Classical spins with Kitaev and single-ion terms on the square lattice, with J₁, K₂ and A

The infinite square lattice consists of the integer points (x, y), with metric R² = x² + y². Each site has a classical unit vector S in three dimensions, and each pair of class 1 has the energy J₁ S·S′ and each pair of class 2 has the energy K₂ S_γS′_γ. For the separation (x, y) from S to S′, n is the shortest integer vector along (x, y, 0), and γ is the axis on which n vanishes. Each site adds A S_z².

class | R² | example | pairs per site
1 | 1 | (0,0) to (1,0) | 2
2 | 2 | (0,0) to (1,1) | 2

Bound the ground-state energy per site, E₀, for (J₁, K₂, A) = (1, 1, −2), (−5, 2, −3), (3, 1, 1) and (−3, 2, −3).

Lower bounds given as decimals are rounded down. Gaps come from the printed bounds.

The Luttinger–Tisza method relaxes |S| = 1 on every site to ⟨|S|²⟩ = 1 on average. The energy is then a quadratic form in Fourier modes, so E₀ ≥ min λ(k), where λ is the lowest eigenvalue of Λ = ½ Σ M e^(ik·r), summed over the separations r, with M the matrix of a bond S·MS′ (and twice the single-ion matrix at r = 0). Here k·r = ux + vy. The nonzero upper entries are
Λ(x,x) = Λ(y,y) = J₁(cos u + cos v)
Λ(z,z) = J₁(cos u + cos v) + 2K₂ cos u cos v + A

Symmetric points of the zone, with some exact eigenvalues, are:
k₁ = (0°, 0°): 2J₁ (×2), 2J₁ + 2K₂ + A
k₂ = (180°, 0°): A − 2K₂, 0 (×2)
k₃ = (180°, 180°): −2J₁ (×2), 2K₂ + A − 2J₁

For (1, 1, −2), the largest singular value of M is 1 in class 1 and 1 in class 2, and the single-ion term is at least −2, so term by term E₀ ≥ −2·1 − 2·1 − 2 = −6.
In floating point, λ = 2, −4, −2 at the symmetric points. The least found is −4, at k₂. A grid of N steps along each reciprocal period misses at most B(2π/N)²/8, where B sums bounds on Λ's second derivatives in those phases. With B = 6, the grids N = 8, 64, 8192 (refined only where needed, in interval arithmetic) each have the least λ = −4, and so prove E₀ ≥ −4.47, −4.0073, −4.0001.
Collinear spins with periods (1,0), (0,2), pointing along [0,0,−1] at (0,0); [0,0,1] at (0,1), have energies per site, coupling by coupling, of (0, −2, −2) and E = −4. So −4.0001 ≤ E₀ ≤ −4. Relative to the size of the upper bound, the gaps were 50% (terms) and 0.0025% (Luttinger–Tisza, all from the grid and rounding).

For (−5, 2, −3), the largest singular value of M is 5 in class 1 and 2 in class 2, and the single-ion term is at least −3, so term by term E₀ ≥ −2·5 − 2·2 − 3 = −17.
Here λ = −10, −7, 10 at the symmetric points. The least found is −10, at k₁. With B = 18, the grids N = 8, 64, 8192 each have the least λ = −10, and so prove E₀ ≥ −11.4, −10.022, −10.0001.
Parallel spins along (0,1,0) have energies (−10, 0, 0) and E = −10. So −10.0001 ≤ E₀ ≤ −10. The gaps were 70% (terms) and 0.0010% (Luttinger–Tisza, all from the grid and rounding).

For (3, 1, 1), the largest singular value of M is 3 in class 1 and 1 in class 2, and the single-ion term is at least 0, so term by term E₀ ≥ −2·3 − 2·1 = −8.
Here λ = 6, −1, −6 at the symmetric points. The least found is −6, at k₃. With B = 10, the grids N = 8, 64, 8192 each have the least λ = −6, and so prove E₀ ≥ −6.78, −6.013, −6.0001.
Collinear spins with periods (1,1), (1,−1), pointing along [0,−1,0] at (0,0); [0,1,0] at (1,0), have energies (−6, 0, 0) and E = −6. So −6.0001 ≤ E₀ ≤ −6. The gaps were 33% (terms) and 0.0017% (Luttinger–Tisza, all from the grid and rounding).

For (−3, 2, −3), the largest singular value of M is 3 in class 1 and 2 in class 2, and the single-ion term is at least −3, so term by term E₀ ≥ −2·3 − 2·2 − 3 = −13.
Here λ = −6, −7, 6 at the symmetric points. The least found is −7, at k₂. With B = 14, the grids N = 8, 64, 8192 each have the least λ = −7, and so prove E₀ ≥ −8.1, −7.017, −7.0001.
Collinear spins with periods (1,0), (0,2), pointing along [0,0,−1] at (0,0); [0,0,1] at (0,1), have energies (0, −4, −3) and E = −7. So −7.0001 ≤ E₀ ≤ −7. The gaps were 86% (terms) and 0.0014% (Luttinger–Tisza, all from the grid and rounding).